Delsarte–Yudin bounds for 63 particles on the sphere S² with the Yukawa repulsion exp(−8r)/r

N = 63 classical particles lie on the unit sphere in ℝ³, and r is the chord between two. The energy E sums exp(−8r)/r over all 1953 pairs, and E₀ is its minimum.

Bounds are rounded outwards (lower ones down, upper ones up). Gaps come from the printed bounds, and shares of the gap are rounded so that they add up.

Write exp(−8r)/r as f(t), with t = x·y = 1 − r²/2. The zonal polynomials of S² are P₁ = t, P₂ = (3t² − 1)/2, P₃ = (5t³ − 3t)/2, P₄ = (35t⁴ − 30t² + 3)/8, P₅ = (63t⁵ − 70t³ + 15t)/8, P₆ = (231t⁶ − 315t⁴ + 105t² − 5)/16, … By the addition theorem, each structure factor S_k = 1 + (2/63) Σ_pairs P_k(t) is a sum of squares. For h = Σ c_k P_k,
E = 1984.5 c₀ − 31.5 h(1) + Σ_pairs (f − h) + 31.5 Σ_(k≥1) c_k S_k,
so E₀ ≥ 1984.5 c₀ − 31.5 h(1) if h ≤ f and c₁, c₂, … ≥ 0.

Where should h touch f? The uniform moments are ⟨t^j⟩ = 0, 1/3, 0, 1/5, 0, 1/7, 0, 1/9, 0, … If S₁ to S_m vanished, a particle's 62 partners would have Σ t^j = 63⟨t^j⟩ − 1 = −1, 20, −1, 58/5, −1, 8, −1, 6, −1, … up to j = m. Rule m, the Gauss or Radau quadrature for these sums, puts w partners at each root t of a polynomial. As f's derivatives are nonnegative, its Hermite interpolant there is an h ≤ f. Each has c_k ≥ 0, and proves E₀ ≥ 31.5 Σ w f. The last column is the rule's own 1 + Σ w P_(m+1)(t), which no real configuration can make negative. The table skips some m, and its entries are calculated from the unrounded t and w.
m | polynomial | t (w) | f(t) | lower bound | S_(m+1)
1 | 62t + 1 | −0.016 (62) | 7.817×10⁻⁶ | 0.01 | −30
2 | (t + 1)(61t − 19) | −1 (15.49), 0.311 (46.51) | 5.627×10⁻⁸, 7.136×10⁻⁵ | 0.10 | −33
3 | 59t² + 2t − 19 | −0.585 (30.96), 0.551 (31.04) | 3.666×10⁻⁷, 0.0005371 | 0.52 | −22
4 | (t + 1)(95t² − 34t − 19) | −1 (6.87), −0.303 (31.71), 0.661 (23.42) | 5.627×10⁻⁸, 1.527×10⁻⁶, 0.001666 | 1.23 | −24
5 | 90t³ + 5t² − 52t − 1 | −0.779 (17.16), −0.019 (27.47), 0.743 (17.37) | 1.482×10⁻⁷, 7.672×10⁻⁶, 0.004482 | 2.45 | −18
7 | 1645t⁴ + 140t³ − 1350t² − 60t + 129 | −0.864 (10.71), −0.355 (20.08), 0.310 (20.12), 0.824 (11.09) | 1.012×10⁻⁷, 1.159×10⁻⁶, 7.059×10⁻⁵, 0.01469 | 5.17 | −15
10 | (t + 1)(363t⁵ − 105t⁴ − 330t³ + 70t² + 55t − 5) | −1 (1.69), −0.810 (9.71), −0.412 (14.76), 0.085 (15.89), 0.553 (12.9), 0.874 (7.04) | 5.627×10⁻⁸, 1.289×10⁻⁷, 8.613×10⁻⁷, 1.479×10⁻⁵, 0.0005463, 0.03562 | 8.13 | −11
12 | (t + 1)(429t⁶ − 66t⁵ − 495t⁴ + 60t³ + 135t² − 10t − 5) | −1 (1.2), −0.864 (7.04), −0.568 (11.25), −0.172 (13.31), 0.250 (12.9), 0.623 (10.24), 0.884 (6.06) | 5.627×10⁻⁸, 1.016×10⁻⁷, 3.967×10⁻⁷, 3.130×10⁻⁶, 4.552×10⁻⁵, 0.001107, 0.04444 | 8.854 | −5.3
13 | 858t⁷ + 429t⁶ − 1188t⁵ − 495t⁴ + 450t³ + 135t² − 40t − 5 | −0.956 (3.55), −0.774 (7.76), −0.475 (10.85), −0.103 (12.32), 0.287 (11.92), 0.635 (9.68), 0.886 (5.92) | 6.797×10⁻⁸, 1.515×10⁻⁷, 6.272×10⁻⁷, 4.664×10⁻⁶, 5.954×10⁻⁵, 0.001255, 0.04571 | 8.934 | 1.0
At m = 14, the rule has a root outside (−1, 1). Rule 13 has S₁₅ = 15, S₁₆ = 0.45, S₁₇ = −5.7, S₁₈ = 1.3, S₁₉ = −0.90.

For an explicit h of degree 5, round the nodes to −0.8, −0.8, 0, 0, 0.7, 0.7 (doubled where h is tangent). Calculated unrounded and shown to 5 decimals (or to one digit where that would give 0), f's divided differences are
order 0: 1×10⁻⁷, 1×10⁻⁷, 0.00001, 0.00001, 0.00263, 0.00263
order 1: 6×10⁻⁷, 0.00001, 0.00005, 0.00374, 0.03153
order 2: 0.00001, 0.00005, 0.00527, 0.03969
order 3: 0.00005, 0.00348, 0.04917
order 4: 0.00229, 0.03046
order 5: 0.01879
h = 1×10⁻⁷ + (6×10⁻⁷)(t + 0.8) + 0.00001(t + 0.8)² + 0.00005(t + 0.8)²t + 0.00229(t + 0.8)²t² + 0.01879(t + 0.8)²t²(t − 0.7)
= 0.00001 + 0.00005t − 0.00686t² − 0.00531t³ + 0.01919t⁴ + 0.01879t⁵
= 0.00156 + 0.00492 P₁ + 0.00639 P₂ + 0.00623 P₃ + 0.00439 P₄ + 0.00239 P₅.
Here f − h = (t + 0.8)²t²(t − 0.7)² f⁽⁶⁾(ξ)/720 ≥ 0, h(1) = 0.0259 and E₀ ≥ 2.2.

Rule 13 violates S₁₇ ≥ 0. Linear programs go further, with h ≤ f proved in interval arithmetic.
degree | k > 13 held at S_k ≈ 0 | nearest shells t (w) with w ≥ 0.01, uncertified | lower bound | next S_k ≤ −0.002 (k ≤ 36) | seconds
17 | 17 | 0.299 (11.38), 0.637 (9.54), 0.886 (5.9) | 8.945 | S₁₈ = −3.7 | 0.1
18 | 16, 17, 18 | 0.308 (10.78), 0.638 (9.46), 0.886 (5.89) | 8.949 | S₁₉ = −6.4 | 0.1
19 | 16, 17, 18, 19 | 0.36 (7.01), 0.643 (9.12), 0.886 (5.86) | 8.963 | S₂₀ = −4.2 | 0.06
20 | 16, 17, 18, 19, 20 | 0.416 (4.52), 0.647 (8.74), 0.887 (5.84) | 8.972 | S₂₁ = −6.1 | 0.06
36 | 16, 17, 18, 19, 20, 21, 22, 23, 24, 27, 28, 32, 33, 34, 35, 36 | 0.575 (5.24), 0.677 (5.17), 0.887 (5.75) | 8.999 | – | 0.2

The best of 1000 numerical descents has, numerically, the point group D3, 11 kinds of site and the Delaunay coordinations 5 (×12), 6 (×51), with t from −0.999 to 0.904. Its verified energy gives 8.999 ≤ E₀ ≤ 9.171. Relative to the upper bound, the gap is 100% at degree 1, 99% at 2, 94% at 3, 87% at 4, 73% at 5, 44% at 7, 11% at 10, 3.5% at 12, 2.6% at 13, 2.5% at 17, 2.4% at 18, 2.3% at 19, 2.2% at 20 and 1.9% at 36.

Of the remaining gap of 0.172, Σ (f − h) supplies 49.3% (all shares are uncertified, and from unrounded values). Here the trial's pairs are assigned to the relaxed optimum's nearest shell in t, for the first 7 of 16:
r | partners, relaxed | partners, trial | share of gap
0.475 | 5.75 | 5.81 | 44.9%
0.804 | 5.17 | 5.14 | 3.7%
0.921 | 5.24 | 5.52 | 0.5%
1.181 | 8.62 | 7.81 | 0.1%
1.302 | 3.06 | 3.43 | under 0.1%
1.342 | 1.58 | 2.38 | under 0.1%
1.490 | 7.11 | 4.86 | under 0.1%
The S_k supply 50.7%, with 20.7% from those that the next table leaves out. Forbidding P_k at degree 36 adds the last column to the relative gap. A 0 means zero within the solvers' tolerance.
k | c_k | relaxed S_k | trial S_k | share of gap | loss
1 | 0.0315 | 0 | 0 | 0% | 98%
2 | 0.0470 | 0 | 0.00027 | 0.2% | 98%
9 | 0.0191 | 0 | 0.014 | 5.0% | 23%
11 | 0.00626 | 0 | 0.0024 | 0.3% | 8.0%
12 | 0.00268 | 0 | 0.025 | 1.2% | 3.3%
13 | 0.000736 | 0 | 0.78 | 10.6% | 0.73%
14 | 0 | 4.7 | 5.2 | 0% | 0
15 | 0 | 7.8 | 4.9 | 0% | 0
16 | 0.000316 | 0 | 0.68 | 4.0% | 0.10%
18 | 0.000842 | 0 | 0.56 | 8.7% | 0.31%

No slack term can exceed the gap, so a ground state has every r ≥ 0.28 (by interval bounds on the last f − h; the trial's least is 0.438) and S₁ ≤ 0.172/(31.5c₁) ≤ 0.18, or |Σx| ≤ 3.4.